Seven quantum particles joined as a network of 15 bonds: bounds from springs

Seven distinguishable particles of mass 1, except that numbers 6 and 7 have mass 4, move in the two-dimensional continuum at zero total momentum. They are bonded along 12, 13, 14, 15, 23, 24, 25, 34, 35, 45, 46, 47, 56, 57, 67, and H = Σpᵢ²/2mᵢ + Σ_bonds v(r), with ħ = 1. Bound the ground-state energy E for v = √r and v = r⁴.

Bounds are rounded outwards (lower ones down, upper ones up), and the constants in their formulas in the safe direction; error margins can move even an exact value by one in its last digit. Percentages come from the printed numbers.

If the kinetic energy is at least Σap², with each p conjugate to its bond, then E is at least the sum of the lowest levels e(a) of ap² + v. The naive split divides each particle's 1/2m equally among its bonds. Any springs kr²/2 on the bonds give a split that wastes nothing: if their ground state has ⟨r²⟩ = D on a bond, then a = kD²/2 and p = Σₗ⟨rₗ·r⟩pₗ/⟨r²⟩ (optimized Hall–Post). In the tables D, a and e are rounded down in turn, and sums count each bond of a row. For k = 1 the normal modes' z = ω² solve (z − 1)²(z − 5)²(2z − 13)(z − 7) = 0, and are 1, 1, 5, 5, 6.50, 7, so Σω = ΣD ≈ 11.67.
bonds | naive a | D | a
12, 13, 23 | 1/8 + 1/8 = 1/4 | 0.89442 | 0.39999
14, 15, 24, 25, 34, 35 | 1/8 + 1/12 = 5/24 | 0.84161 | 0.35415
45 | 1/12 + 1/12 = 1/6 | 0.75592 | 0.28570
46, 47, 56, 57 | 1/12 + 1/24 = 1/8 | 0.66963 | 0.22420
67 | 1/24 + 1/24 = 1/12 | 0.49999 | 0.12499

For v = √r, scaling gives e(a) ≥ 1.51575 a^(1/5). The best springs obey k ∝ 1/D^(3/4), solved by iteration (0.07 s) and rounded.
bond | naive e | e at k = 1 | tuned k | D | a | e
12 (×3) | 1.148 | 1.26193 | 0.55 | 1.18887 | 0.38868 | 1.25471
14 (×6) | 1.107 | 1.23158 | 0.59 | 1.08751 | 0.34889 | 1.22790
45 | 1.059 | 1.17980 | 0.66 | 0.93352 | 0.28758 | 1.18135
46 (×4) | 1.000 | 1.12396 | 0.75 | 0.78225 | 0.22946 | 1.12919
67 | 0.922 | 1.00000 | 1 | 0.53452 | 0.14285 | 1.02707
Summing over bonds gives E ≥ 16.067 (naive), 17.85091 (k = 1) and 17.85671 (tuned k). Parabolas α + 0.697 kr²/2 that touch v lie above it, so envelope theory gives Σα + Σω ≤ 11.660 + 9.309 × √0.697, and E ≤ 19.432. A Gaussian with variances sD has ⟨H⟩ ≤ 2.3273/s + 16.018 s^(1/4), so E ≤ 17.964 at s = 0.648. Write it as exp(−ρ²/4s). Any function of this hyperradius ρ sees at most −0.77577∇² + 8.7436 √ρ in 12 dimensions, the operator that reproduces those terms, so E ≤ 17.939.
Thus 17.85671 ≤ E ≤ 17.939. Relative to the best upper bound, the three splits fall short by 10%, 0.49% and 0.46%, and the envelope misses by 8.3%. Tuning the springs closes 7% of the gap left at k = 1.

For v = r⁴, scaling gives e(a) ≥ 2.34482 a^(2/3). The best springs obey k ∝ D, solved by iteration (0.07 s) and rounded.
bond | naive e | e at k = 1 | tuned k | D | a | e
12 (×3) | 0.930 | 1.27294 | 1 | 0.90166 | 0.40649 | 1.28669
14 (×6) | 0.824 | 1.17372 | 0.96 | 0.86329 | 0.35772 | 1.18160
45 | 0.710 | 1.01714 | 0.89 | 0.79681 | 0.28253 | 1.00960
46 (×4) | 0.586 | 0.86536 | 0.82 | 0.73481 | 0.22137 | 0.85806
67 | 0.447 | 0.58617 | 0.65 | 0.58321 | 0.11054 | 0.54007
Summing over bonds gives E ≥ 11.235 (naive), 15.92589 (k = 1) and 15.93158 (tuned k). Parabolas α + 2.35 kr²/2 that touch v lie below it, so envelope theory gives Σα + Σω ≥ −4.292 + 11.176 × √2.35, and E ≥ 12.840. A Gaussian with variances sD has ⟨H⟩ ≤ 2.7941/s + 80.365 s², so E ≤ 16.179 at s = 0.259. Functions of its hyperradius see at most −0.93137∇² + 0.47837 ρ⁴ in 12 dimensions, so E ≤ 16.104.
Thus 15.93158 ≤ E ≤ 16.104. Relative to the best upper bound, the three splits fall short by 30%, 1.1% and 1.1%, and the envelope misses by 20%. Tuning the springs closes 3% of the gap left at k = 1.